Young-diagram inequalities for an SU(4) strip with three sites, two triangles and two pentagons per cell

For each n ∈ ℤ, the sites aₙ, bₙ and cₙ have four states (colours), P swaps two sites, and

H = Σₙ [2 [P(aₙ, bₙ) + P(bₙ, cₙ) + P(cₙ, cₙ₊₁)] + 3 [P(aₙ, aₙ₊₁) + P(aₙ, bₙ₊₁) + P(bₙ, aₙ₊₁)]].

Bound the ground-state energy per cell, e, in exact rationals.

Bounds are rounded outwards (lower ones down, upper ones up), but values after ≈ are rounded to the nearest. The gap and percentages come from the printed bounds.

Averaged over n, let x = ⟨P(aₙ, bₙ)⟩, y = ⟨P(aₙ, aₙ₊₁)⟩, z = ⟨P(aₙ, bₙ₊₁) + P(bₙ, aₙ₊₁)⟩/2, u = ⟨P(bₙ, cₙ)⟩ and v = ⟨P(cₙ, cₙ₊₁)⟩, so that e = 2x + 3y + 6z + 2u + 2v. A block here is two groups of sites, with one coupling inside each and one between them. The sum P(A) of all swaps in a group equals Σ(column − row) over the boxes of its Young diagram, which has at most four rows and is written by row lengths. The swaps across are P(A; B) = P(A ∪ B) − P(A) − P(B), and α⊗β → γ gives the diagrams of A, B and A ∪ B. A block's lowest level, averaged over its images under the lattice's symmetries, is a linear inequality on the means, and a linear program combines these.

Single bonds give x ≥ −1, y ≥ −1, z ≥ −1, u ≥ −1 and v ≥ −1, so e ≥ −2 − 3 − 6 − 2 − 2 = −15. Such blocks of three or four gain nothing in x, y, z, u and v alone.

Blocks of five sites:
- P(a₁, b₁, b₂, a₃; a₂) is least for [211]⊗[1] → [2111], at −5 + 2 = −3, so x + 2y + z ≥ −3 (the last optimum had −4).
- P(a₁, a₂, c₂, a₃; b₂) is least for [211]⊗[1] → [2111], at −5 + 2 = −3, so x + 2z + u ≥ −3 (was −4).
- P(a₁, b₁, a₃, b₃; a₂) is least for [211]⊗[1] → [2111], at −5 + 2 = −3, so y + z ≥ −3/2 (was −2).
Then e = (1/3)(x + 2y + z) + (5/3)(x + 2z + u) + (7/3)(y + z) + (1/3)u + 2v ≥ −1 − 5 − 7/2 − 1/3 − 2 = −71/6 ≈ −11.8333. An optimal point is x = −2/3, y = −5/6, z = −2/3, u = −1, v = −1.

Blocks of six sites:
- P(a₁, b₁, b₂, a₃, b₃; a₂) is least for [221]⊗[1] → [2211], at −5 + 2 = −3, tied with [311]⊗[1] → [3111], so x + 2y + 2z ≥ −3 (was −11/3).
Then e = (1/2)(x + 2y + 2z) + (3/2)(x + 2z + u) + 2(y + z) + (1/2)u + 2v ≥ −3/2 − 9/2 − 3 − 1/2 − 2 = −23/2 = −11.5. An optimal point is x = 0, y = −1/2, z = −1, u = −1, v = −1.

Bring in the uncoupled p = ⟨P(bₙ, cₙ₊₁) + P(cₙ, bₙ₊₁)⟩/2, which must cancel in the end:
- P(a₁, c₁, a₂, c₂; b₁, b₂) is least for [211]⊗[2] → [2211], at −5 + 2 − 1 = −4, tied with [22]⊗[11] → [2211], [22]⊗[2] → [222] and [31]⊗[11] → [3111], so x + z + u + p ≥ −2.
- 2P(c₁, b₂; c₂) − P(c₁, b₂) is least for [11]⊗[1] → [111], at 2(−3 + 1) − (−1) = −3, tied with [2]⊗[1] → [21], so 2u + 2v − p ≥ −3.
- P(b₁, c₁, b₂, b₃, c₃; c₂) is least for [221]⊗[1] → [2211], at −5 + 2 = −3, tied with [311]⊗[1] → [3111], so u + 2v + 2p ≥ −3.
Then e = (3/2)(x + 2y + 2z) + (1/2)(x + z + u + p) + (5/2)z + (7/10)(2u + 2v − p) + (1/10)(u + 2v + 2p) + (2/5)v ≥ −9/2 − 1 − 5/2 − 21/10 − 3/10 − 2/5 = −54/5 = −10.8. An optimal point is x = −1/5, y = −2/5, z = −1, u = −3/5, v = −1, p = −1/5.

Bring in the uncoupled q = ⟨P(bₙ, bₙ₊₂)⟩, which must cancel in the end:
- P(b₁, a₂, a₃, c₃, a₄; b₃) is least for [221]⊗[1] → [2211], at −5 + 2 = −3, tied with [311]⊗[1] → [3111], so x + 2z + u + q ≥ −3.
- 2P(b₁, b₃; a₂) − P(b₁, b₃) is least for [11]⊗[1] → [111], at 2(−3 + 1) − (−1) = −3, tied with [2]⊗[1] → [21], so 4z − q ≥ −3.
Then e = (3/2)(x + 2y + 2z) + (1/2)(x + 2z + u + q) + (1/2)(4z − q) + (3/5)(2u + 2v − p) + (3/10)(u + 2v + 2p) + (1/5)v ≥ −9/2 − 3/2 − 3/2 − 9/5 − 9/10 − 1/5 = −52/5 = −10.4. An optimal point is x = −1/5, y = −8/15, z = −13/15, u = −3/5, v = −1, p = −1/5, q = −7/15.

All two-group blocks of up to six among nine consecutive sites (ordered a₁, b₁, c₁, a₂, …), with 18 unknowns, give e ≥ −10.0442 from 13 inequalities, a separate certificate that is not printed. The uncoupled p and q were picked with hindsight, by trying subsets of the means in this program's certificate.

From above, take products of antisymmetrized blocks. A swap is −1 inside one, and between blocks its mean is the chance of equal colours. Periods of 1, 2, 3 and 4 cells were searched.
- Single sites, repeated every two cells: give colour 1 to a₁, c₁, colour 2 to b₁, b₂ and colour 3 to a₂, c₂. Then x = 0, y = 0, z = 0, u = 0 and v = 0, so e ≤ 0.
- Pairs, repeated every four cells: antisymmetrize a₁b₂ in colours {1, 2}, b₁a₂ in colours {3, 4}, c₂c₃ in colours {3, 4}, a₃b₄ in colours {3, 4}, b₃a₄ in colours {1, 2} and c₄c₅ in colours {1, 2}. Then x = 0, y = (2×0 + 2×1/2)/4 = 1/4, z = (−4×1 + 4×0)/8 = −1/2, u = 0 and v = (2×0 − 2×1)/4 = −1/2, so e ≤ −13/4 = −3.25.
- Up to four sites, repeated every four cells: antisymmetrize a₁b₁a₂b₂ in a singlet, c₁c₂ in colours {1, 2}, a₃b₃a₄b₄ in a singlet and c₃c₄ in colours {3, 4}. Then x = −1, y = (−2×1 + 2×1/4)/4 = −3/8, z = (−4×1 + 4×1/4)/8 = −3/8, u = 1/4 and v = (−2×1 + 2×0)/4 = −1/2, so e ≤ −47/8 = −5.875.

Numerically, weighted clusters of 8 sites certify e ≥ −9.724 (0.8 s for the best cluster tried), and a matrix-product state of bond dimension 32 certifies e ≤ −7.079 (18 s). The gap between the rational bounds −10.0442 (from all two-group blocks) and −47/8 is 4.17, about 39% of the best upper bound's depth below the infinite-temperature energy of 3.75.

The matrix-product state has x = −0.868, y = −0.394, z = −0.404, u = −0.242, v = −0.625, p = 0.303 and q = 0.232 (uncertified).

With coupling J on the x, u and v bonds, e = Jx + 3y + 6z + Ju + Jv. Leaving out the uncoupled pairs, the inequalities above give:

J | optimal x, y, z, u, v | e ≥
0 to 3 | 0, −1/2, −1, −1, −1 | −15/2 − 2J
3 to 12 | −1, −1/2, −1/2, −1, −1 | −9/2 − 3J